Handy–Bessis bounds for the well 0.25x⁴ + 10x² − 0.1x

A particle on the whole line has H = p² + V, with V = 0.25x⁴ + 10x² − 0.1x and ħ = 2m = 1. Bound the lowest level, E₀.

Bounds, including derived ones, are rounded outwards (lower ones down, upper ones up). Widths come from the printed numbers.

The lowest state has no node, so μₜ = ∫xᵗψ dx are the moments of a positive measure. For a test function h, (H − E)h = R with
  R = −h″ + (0.25x⁴ + 10x² − 0.1x − E)h.
At E = E₀, ∫Rψ dx = 0. Taking h = xᵗ gives
  0.25μₜ₊₄ + 10μₜ₊₂ − 0.1μₜ₊₁ − Eμₜ − t(t − 1)μₜ₋₂ = 0
With μ₀ = 1, in terms of E, μ₁, μ₂ and μ₃,
  μ₄ = 4E + 0.4μ₁ − 40μ₂
  μ₅ = 4Eμ₁ + 0.4μ₂ − 40μ₃
  μ₆ = 8 − 160E − 16μ₁ + 1600μ₂ + 4Eμ₂ + 0.4μ₃
  μ₇ = 1.6E + 24.16μ₁ − 160Eμ₁ − 32μ₂ + 1600μ₃ + 4Eμ₃

Their Hankel matrix must be positive. For instance,
  μ₂μ₄ − μ₃² = 4Eμ₂ + 0.4μ₁μ₂ − 40μ₂² − μ₃² ≥ 0
Where that fails, some h has R > 0, which the integral above forbids at E₀. At E = 1.5,
  h = x⁴ − 3x² + 3.6
  h″ = 12x² − 6
  R = 0.25x⁸ + 9.25x⁶ − 0.1x⁵ − 30.6x⁴ + 0.3x³ + 28.5x² − 0.36x + 0.6
R is positive, with minimum 0.60 at x ≈ 0.00632. As h > 0 too, the local energy E + R/h exceeds E, and E₀ > 1.5 (Barta).
At E = 4.6,
  h = x⁶ − 5x⁴ + 10x² − 6
  h″ = 30x⁴ − 60x² + 20
  R = 0.25x¹⁰ + 8.75x⁸ − 0.1x⁷ − 52.1x⁶ + 0.5x⁵ + 91.5x⁴ − x³ − 46x² + 0.6x + 7.6
R is positive, with minimum 0.42 at x ≈ −0.586. Here h changes sign at x ≈ ±1.00. Kept only where h < 0, so that hR < 0, the test function is a trial state of energy below E, so E₀ < 4.6.
The table has the best bounds found as more moments are used, each with an exactly checked h. Diagonalization guides the search for E. The interval's width is relative to the first excitation energy, E₁ − E₀ ≈ 6.40.

moments up to | matrix size | E₀ | width | seconds
x⁴ | 3 | ≥ −0.1 | — | 0.02
x⁶ | 4 | ≥ −0.1 | — | 0.02
x⁸ | 5 | ≥ 2.0 | — | 0.03
x¹⁰ | 6 | [2.0, 4.2] | 0.34 | 0.04
x¹² | 7 | [2.91, 4.2] | 0.20 | 0.04
x¹⁴ | 8 | [2.91, 3.30] | 0.061 | 0.05
x¹⁶ | 9 | [3.140, 3.30] | 0.025 | 0.06
x²⁰ | 11 | [3.175, 3.196] | 0.0033 | 0.09
x²⁴ | 13 | [3.1799, 3.1823] | 3.8×10⁻⁴ | 0.1
x²⁸ | 15 | [3.18047, 3.18072] | 3.9×10⁻⁵ | 0.2
x³² | 17 | [3.180525, 3.180551] | 4.1×10⁻⁶ | 0.2
x⁴⁰ | 21 | [3.18053168, 3.18053190] | 3.4×10⁻⁸ | 0.5

Any positive factor may multiply both the measure and the test function, which changes the recursion. With moments up to x¹⁴, and factors scaled to the diagonalized state's size:

factor | E₀ | width
exp(−0.7x²) | [3.173, 3.1818] | 0.0014
exp(−1.6x²) | [3.18053138, 3.1805326] | 1.9×10⁻⁷
exp(−4x²) | ≤ 3.24 | —

With the factor exp(−1.6x²),
  R = −h″ + 6.4xh′ + (0.25x⁴ − 0.24x² − 0.1x + 3.2 − E)h
  0.25μₜ₊₄ − 0.24μₜ₊₂ − 0.1μₜ₊₁ + [3.2(2t + 1) − E]μₜ − t(t − 1)μₜ₋₂ = 0
At E = 3,
  h = 1
  h′ = 0
  h″ = 0
  R = 0.25x⁴ − 0.24x² − 0.1x + 0.2
R is positive, with minimum 0.069 at x ≈ 0.780. Also h > 0, so E₀ > 3.
At E = 3.183,
  h = x⁴ − 0.9x² − 1.5x − 100
  h′ = 4x³ − 1.8x − 1.5
  h″ = 12x² − 1.8
  R = 0.25x⁸ − 0.465x⁶ − 0.475x⁵ + 0.833x⁴ + 0.45x³ + 0.6147x² + 0.3745x + 0.1
R is positive, with minimum 0.038 at x ≈ −0.316. Here h changes sign at x ≈ −3.20 and 3.27, so E₀ < 3.183.

moments up to | E₀ with this factor | width | seconds
x⁴ | ≥ 3.06 | — | 0.02
x⁶ | [3.168, 3.34] | 0.027 | 0.03
x⁸ | [3.168, 3.18075] | 0.0020 | 0.04
x¹⁰ | [3.18020, 3.180567] | 5.7×10⁻⁵ | 0.06
x¹² | [3.1805311, 3.180567] | 5.6×10⁻⁶ | 0.06
x¹⁴ | [3.18053138, 3.1805326] | 1.9×10⁻⁷ | 0.05

Together, these bounds put E₀ in [3.18053168, 3.18053190].

Perturbation theory about the oscillator 10.24x², whose lowest state is exp(−1.6x²), multiplies that state by 1 + h₁ + h₂ + …, with
  h₁ = (640x + 393x² − 400x⁴)/40960
  h₂ = (1372800x + 5620755x² + 3476480x³ + 1370388x⁴ − 6144000x⁵ − 2172800x⁶ + 1920000x⁸)/40265318400
At order 6 the energy term is below 10⁻⁹ in size, and is left out. Its partial sums, of the terms as rounded, compare with the best bounds on E₀ as follows.

order | energy term | sum | (sum − nearer bound)/(E₁ − E₀)
0 and 1 | 65143/20480 ≈ 3.180810547 | 3.180810547 | 4.4×10⁻⁵
2 | ≈ −0.000279186 | 3.180531361 | −5.0×10⁻⁸
3 | ≈ 0.000000419 | 3.180531780 | inside the bounds
4 | ≈ −0.000000050 | 3.180531730 | inside the bounds
5 | ≈ 0.000000002 | 3.180531732 | inside the bounds

Let E* be the lowest level for V = 0.25x⁴ + 5x² − 0.1x. With test functions exp(−1.6x²) h,
  R = −h″ + 6.4xh′ + (0.25x⁴ − 5.24x² − 0.1x + 3.2 − E)h
  0.25μₜ₊₄ − 5.24μₜ₊₂ − 0.1μₜ₊₁ + [3.2(2t + 1) − E]μₜ − t(t − 1)μₜ₋₂ = 0
  μ₄ = −12.8 + 4E + 0.4μ₁ + 20.96μ₂
  μ₅ = −38.4μ₁ + 4Eμ₁ + 0.4μ₂ + 20.96μ₃
  μ₆ = (−162680 + 52400E + 5240μ₁ + 234576μ₂ + 2500Eμ₂ + 250μ₃)/625
At E = 2.264,
  h = x⁶ + 5x⁴ + 0.5x³ + 25x² + 1.1x + 53.44
  h′ = 6x⁵ + 20x³ + 1.5x² + 50x + 1.1
  h″ = 30x⁴ + 60x² + 3x + 50
  R = 0.25x¹⁰ − 3.99x⁸ + 0.025x⁷ + 19.386x⁶ − 2.845x⁵ − 15.01x⁴ + 1.804x³ + 3.2644x² − 0.2744x + 0.01984
R is positive, with minimum 0.014 at x ≈ 0.0413. Also h > 0, so E* > 2.264.
At E = 2.46,
  h = x⁴ − 20x² − x − 50
  h′ = 4x³ − 40x − 1
  h″ = 12x² − 40
  R = 0.25x⁸ − 10.24x⁶ − 0.35x⁵ + 118.64x⁴ + 7.24x³ − 20.7x² − 2.14x + 3
R is positive, with minimum 1.6 at x ≈ 0.300. Here h changes sign at x ≈ −4.70 and 4.74, so E* < 2.46.
Moments up to x¹⁴ put E* in [2.271741, 2.27181], and E* − E₀ in [−0.9087909, −0.9087216].